Consistent marginals for the spin-½ Heisenberg chain with pendant triangles

Each cell n ∈ ℤ has spins aₙ, bₙ and cₙ of length ½ (ħ = 1), and

H = Σₙ [aₙ·aₙ₊₁ + 0.25 (aₙ·bₙ + aₙ·cₙ) + 0.5 bₙ·cₙ].

Bound the ground-state energy per cell, e, by requiring a cluster's density matrix to look translation invariant.

Gaps and percentages come from the printed, rounded numbers.

On the consecutive sites a₁, b₁, c₁, a₂, b₂, c₂, a₃, b₃ (written a₁…b₃), sharing each term equally among its copies gives

K = (1/2) (a₁·a₂ + a₂·a₃) + (1/12) (a₁·b₁ + a₂·b₂ + a₃·b₃) + (1/8) (a₁·c₁ + a₂·c₂) + (1/4) (b₁·c₁ + b₂·c₂),

whose translates add up to H. The lowest sectors of K begin at −0.92044 for total spin 0 (14 multiplets), −0.864 for 1 (28) and −0.637 for 2 (20). So e ≥ −0.9205 (bounds are verified and rounded outwards). Averaged over translations, the true state has the same reduced density matrix (marginal) on a₁…b₂ and a₂…b₃, and minimizing ⟨K⟩ under that condition raises the bound to −0.875. To see what matters, each row below requires one more operator to have the same mean on all its copies in the cluster. Each was picked for its gain and simplicity, from up to 13 tried at that step.

operator | copies' means in the previous optimal density matrix | e ≥ | part of the full gain so far
aₙ·bₙ | 0.04, 0.02, −0.55 | −0.875 | 100%

The multipliers of these conditions add terms that cancel between translates. Rounded, they give the certificate

K′ = 0.5 a₁·a₂ + 0.5 a₂·a₃ + 0.125 a₁·b₁ + 0.125 a₂·b₂ + 0.125 a₁·c₁ + 0.125 a₂·c₂ + 0.25 b₁·c₁ + 0.25 b₂·c₂.

The cluster also holds b₃, which this operator leaves free but the sectors count. The lowest sectors of K′ begin at −0.875 for total spin 0, −0.875 for 1 and −0.658 for 2. So e ≥ −0.875.

Matrix-product states of bond dimension χ give e ≤ −0.630 (χ = 2), −0.802 (χ = 4), −0.816 (χ = 8), −0.817 (χ = 16) and −0.818 (χ = 32). The best product state found has −0.391, so the correlation energy is about 0.427. The table's three lower bounds impose no condition, equal means for the terms of H, and equal marginals. The gap from the third to −0.818 is given relative to the correlation energy.

best cluster tried of each length | states | no condition | terms of H | marginals | gap | time
a₁…a₂ | 16 | −1.125 | −1.125 | −1.125 | 72% | 0.03 s
a₁…b₂ | 32 | −1.131 | −1.125 | −1.125 | 72% | 0.04 s
a₁…c₂ | 64 | −1.125 | −1.125 | −1.125 | 72% | 0.06 s
a₁…a₃ | 128 | −0.875 | −0.875 | −0.875 | 13% | 0.08 s
a₁…b₃ | 256 | −0.9205 | −0.875 | −0.875 | 13% | 0.1 s
a₁…c₃ | 512 | −0.875 | −0.875 | −0.875 | 13% | 0.2 s
a₁…a₄ | 1024 | −0.914 | −0.87501 | −0.87501 | 13% | 0.3 s
a₁…b₄ | 2048 | −0.918 | −0.87501 | −0.87501 | 13% | 1 s
a₁…c₄ | 4096 | −0.914 | −0.87501 | −0.87501 | 13% | 7 s

Hence −0.875 ≤ e ≤ −0.818. On a₁…c₄, operators outside H add nothing to the digits of −0.87501.

uncertified mean | optimum on 8 spins | on 12 | trial state
aₙ·aₙ₊₁ | −0.500 | −0.500 | −0.443
aₙ·bₙ | 0.000 | 0.000 | 0.000
aₙ·cₙ | 0.000 | 0.000 | 0.000
bₙ·cₙ | −0.750 | −0.750 | −0.750

The optimum has entropy 2.00 bits on a₁…b₃ but 2.21 on a₁…b₂, a drop that no translation-invariant state can have. On a₁…c₄ the drop is 1.0 bits.

With coefficient g on O = bₙ·cₙ, equal marginals within a₁…a₄ and freshly optimized trial states with χ ≤ 16 give:

g | e ≥ | e ≤ | product state | gap | ⟨O⟩ at the optimum | in the trial state
0.25 | −0.688 | −0.630 | −0.344 | 20% | −0.750 | −0.750
0.5 | −0.87501 | −0.817 | −0.391 | 14% | −0.750 | −0.750
0.75 | −1.063 | −1.005 | −0.448 | 10% | −0.750 | −0.750
1 | −1.251 | −1.192 | −0.508 | 8.6% | −0.750 | −0.750
1.5 | −1.626 | −1.567 | −0.630 | 6.3% | −0.750 | −0.750